Choosing moments to bound the energy of a C₁₂H₁₂ non-Kekulé diradical with one pentagon in the Hubbard model

The molecule is C₁₂H₁₂, with the SMILES [CH2]C(=C)C(=C)C1=CC=C([CH2])C1=C. Its 12 carbons, numbered in that order, have one π orbital each, and the 12 bonds are 1–2–3, 4–5, 6–7–8–9–10, 11–12, 2–4, 4–6, 6–11 and 9–11. The Hamiltonian is H = −t Σ hᵢⱼ + U Σ nᵢ↑nᵢ↓, where hᵢⱼ = Σσ (c†ᵢσ cⱼσ + h.c.) hops along a bond. Here t = 1 and U = 3, so energies are in units of t.

E₀ is the lowest energy of this finite lattice model with 12 π electrons. Which of 10 families of constraints raise a lower bound on it most cheaply?

Bounds are rounded outwards (lower ones down, upper ones up). Unless stated otherwise, gaps and percentages come from the printed numbers.

The Hückel levels are −2.372, −1.876, −1.150, −1, −0.671, 0 (twice), 0.533, 0.811, 1.575, 1.918 and 2.232, so 12 free electrons leave an open shell, with two in the two orbitals at 0, at a total of −14.14. With the interaction, the best determinant found, which breaks spin symmetry with |n↑ − n↓| up to 0.82, gives E₀ ≤ −6.6279, and a Lanczos vector of spin 0 over 853,776 determinants gives E₀ ≤ −7.7965. Their difference, 1.1686, serves as the correlation energy.

A ground state makes the matrix ⟨A†B⟩ positive semidefinite for A, B in any list of operators, and has ⟨A†(Σnᵢ − 12)⟩ = 0, so the least ⟨H⟩ under these conditions is a lower bound. The first list has 1, cᵢσ, nᵢ, nᵢ↑nᵢ↓, cᵢ↑cᵢ↓, the spins Sᵢ and their adjoints. Averaging over spin rotations and the symmetry (1↔3) leaves 413 unknown moments, and the bound is −14.1141. No state has the optimal moments found. They make atom 2 empty, single and double with probabilities p₀ = 0.000, p₁ = 1.000 and p₂ = 0.000, for which Cauchy–Schwarz limits √(⟨h₁₂⟩² + ⟨h₂₃⟩² + ⟨h₂₄⟩²) to √(8p₁)(√p₀ + √p₂) = 0.00, yet they have √(1.323² + 1.323² + 0.700²) = 2.00.

At atom 2 the equations of motion are
  [c₂↑, H] = −c₁↑ − c₃↑ − c₄↑ + 3n₂↓c₂↑,
  [n₂↓c₂↑, H] = 3n₂↓c₂↑ − (n₂↓c₁↑ − S⁻₂c₁↓ + c†₁↓c₂↑c₂↓) − (n₂↓c₃↑ − S⁻₂c₃↓ + c†₃↓c₂↑c₂↓) − (n₂↓c₄↑ − S⁻₂c₄↓ + c†₄↓c₂↑c₂↓).
They suggest some of these 10 candidates, each taken together with adjoints, spin-rotated images and i ↔ j:
- Hubbard operators: nᵢ↓cᵢ↑ on the 12 atoms
- bond hops: c†ᵢσ cⱼσ′ on the 12 bonds
- bond pairs: cᵢσ cⱼσ′ on the 12 bonds
- spin-dressed electrons: Sᶻᵢcⱼ↑ + S⁻ᵢcⱼ↓ on the 12 bonds
- pair-dressed holes: c†ⱼ↓cᵢ↑cᵢ↓ on the 12 bonds
- exchange operators: Sᵢ·Sⱼ on the 12 bonds
- spin-dressed Hubbard operators: Sᶻᵢ(nⱼ↓ − ½)cⱼ↑ + S⁻ᵢ(nⱼ↑ − ½)cⱼ↓ on the 12 bonds
- distant pairs: cᵢσ cₖσ′ on the 17 pairs i, k two bonds apart
- two-site density matrices: ρ ⪰ 0 on the 12 bonds
- three-site density matrices: ρ ⪰ 0 on the 17 connected triples

Each round tries every candidate left. The table gives the share of the remaining gap that it closes, and in brackets the moments that it adds. Of those that close at least 2% and a third of the round's largest share, the best per added moment is kept. A row ends when its family is kept. We stop after six rounds. Figures for sets whose bounds aren't printed use unrounded values.

candidate | round 1 | round 2 | round 3 | round 4 | round 5 | round 6
Hubbard operators | 84% (167) | 75% (134)
bond hops | 78% (530) | 68% (508) | 9% (508) | 15% (461) | 6% (397) | 1% (319)
bond pairs | 49% (234) | 30% (212) | 0% (212) | 0% (196) | 10% (471) | 8% (393)
spin-dressed electrons | 0% (441) | 45% (408) | 57% (608)
pair-dressed holes | 50% (415) | 22% (393) | 10% (593) | 5% (928) | 9% (874) | 13% (718)
exchange operators | 0% (256) | 0% (256) | 0% (256) | 0% (256) | 0% (256) | 0% (178)
spin-dressed Hubbard operators | 0% (503) | 13% (470) | 23% (608) | 29% (866) | 18% (866) | 20% (756)
distant pairs | 0.5% (405) | 7% (405) | 1% (374) | 18% (374)
two-site density matrices | 37% (33)
three-site density matrices | 67% (1142) | 48% (1109) | 19% (1062) | 34% (890) | 20% (874)

round | added | moments | largest block | seconds for the kept set | E₀ ≥ | gap/correlation energy
1 | two-site density matrices | 446 | 22 | 0.2 | −11.7959 | 342%
2 | Hubbard operators | 580 | 22 | 0.3 | −8.8148 | 87%
3 | spin-dressed electrons | 1188 | 44 | 1.1 | −8.2344 | 37%
4 | distant pairs | 1562 | 44 | 2.0 | −8.1558 | 31%
5 | three-site density matrices | 2436 | 44 | 4.8 | −8.0852 | 25%
6 | spin-dressed Hubbard operators | 3192 | 66 | 8.9 | −8.0267 | 20%

The spin-dressed electrons work together with the two-site density matrices: they raise the bound by under 0.001 in round 1, but by 1.784 in round 2. Once the Hubbard operators are in, the gain from bond hops falls from 2.701 to 0.090. Leaving one family out of the final set multiplies its gap by 1.00 (two-site density matrices), 2.7 (Hubbard operators), 2.4 (spin-dressed electrons), 1.00 (distant pairs), 1.28 (three-site density matrices) and 1.25 (spin-dressed Hubbard operators).

Here are some uncertified moments of the optima found, beside the symmetry-averaged trial state's. Spin correlations are left out where the energy needn't fix them yet.

moment | round 1 | round 2 | round 6 | trial state
⟨n₁⟩ | 1.000 | 1.002 | 1.000 | 1.000
⟨n₂⟩ | 1.000 | 0.995 | 1.000 | 1.000
⟨n₄⟩ | 0.999 | 0.993 | 1.000 | 0.999
⟨n₅⟩ | 1.001 | 1.002 | 1.002 | 1.001
⟨n₆⟩ | 1.000 | 1.005 | 1.016 | 1.009
⟨n₁↑n₁↓⟩ | 0.049 | 0.060 | 0.077 | 0.077
⟨n₂↑n₂↓⟩ | 0.049 | 0.140 | 0.151 | 0.150
⟨n₄↑n₄↓⟩ | 0.047 | 0.128 | 0.148 | 0.150
⟨n₅↑n₅↓⟩ | 0.048 | 0.072 | 0.088 | 0.091
⟨n₆↑n₆↓⟩ | 0.048 | 0.121 | 0.153 | 0.149
⟨h₁₂⟩ | 1.189 | 1.147 | 1.103 | 1.104
⟨h₂₄⟩ | 1.045 | 0.751 | 0.721 | 0.695
⟨h₄₅⟩ | 1.169 | 1.262 | 1.238 | 1.259
⟨h₄₆⟩ | 1.108 | 0.871 | 0.893 | 0.863
⟨h₆₇⟩ | 1.094 | 1.015 | 1.012 | 0.960
⟨S₁·S₂⟩ | – | – | −0.310 | −0.311
⟨S₂·S₄⟩ | – | – | −0.118 | −0.109
⟨S₄·S₅⟩ | – | – | −0.373 | −0.380
⟨S₄·S₆⟩ | – | – | −0.185 | −0.170

The mean occupations per one-electron orbital, each rounded on its own, are:

level | round 1 | round 2 | round 6 | trial state
−2.372 | 1.972 | 1.952 | 1.931 | 1.915
−1.876 | 1.972 | 1.927 | 1.900 | 1.890
−1.150 | 1.986 | 1.830 | 1.828 | 1.811
−1.000 | 1.991 | 1.784 | 1.800 | 1.804
−0.671 | 1.939 | 1.658 | 1.701 | 1.713
0.000 | 1.000 | 0.984 | 0.993 | 1.002
0.533 | 0.029 | 0.411 | 0.316 | 0.277
0.811 | 0.033 | 0.260 | 0.248 | 0.253
1.575 | 0.010 | 0.093 | 0.119 | 0.133
1.918 | 0.039 | 0.066 | 0.095 | 0.110
2.232 | 0.031 | 0.051 | 0.077 | 0.089

With the multipliers checked in interval arithmetic, the families kept give −8.0267 ≤ E₀ ≤ −7.7965. For other values of U, here is the bracket with the first list and Hubbard operators, and the share of it that one more family closes.

U | 1 | 2 | 4 | 8 | 16
E₀ ≤ | −11.552 | −9.451 | −6.522 | −3.745 | −1.951
E₀ ≥ | −11.906 | −10.172 | −7.735 | −5.039 | −2.842
bond hops | 1% | 4% | 5% | 5% | 3%
bond pairs | 0% | 0% | 0% | 0% | 0%
spin-dressed electrons | 57% | 57% | 57% | 60% | 64%
pair-dressed holes | 10% | 9% | 7% | 5% | 2%
exchange operators | 0% | 0% | 0% | 0% | 0%
spin-dressed Hubbard operators | 13% | 18% | 25% | 48% | 64%
distant pairs | 0% | 0% | 0% | 0% | 0%
two-site density matrices | 0% | 0% | 0% | 0% | 0%
three-site density matrices | 24% | 20% | 19% | 23% | 27%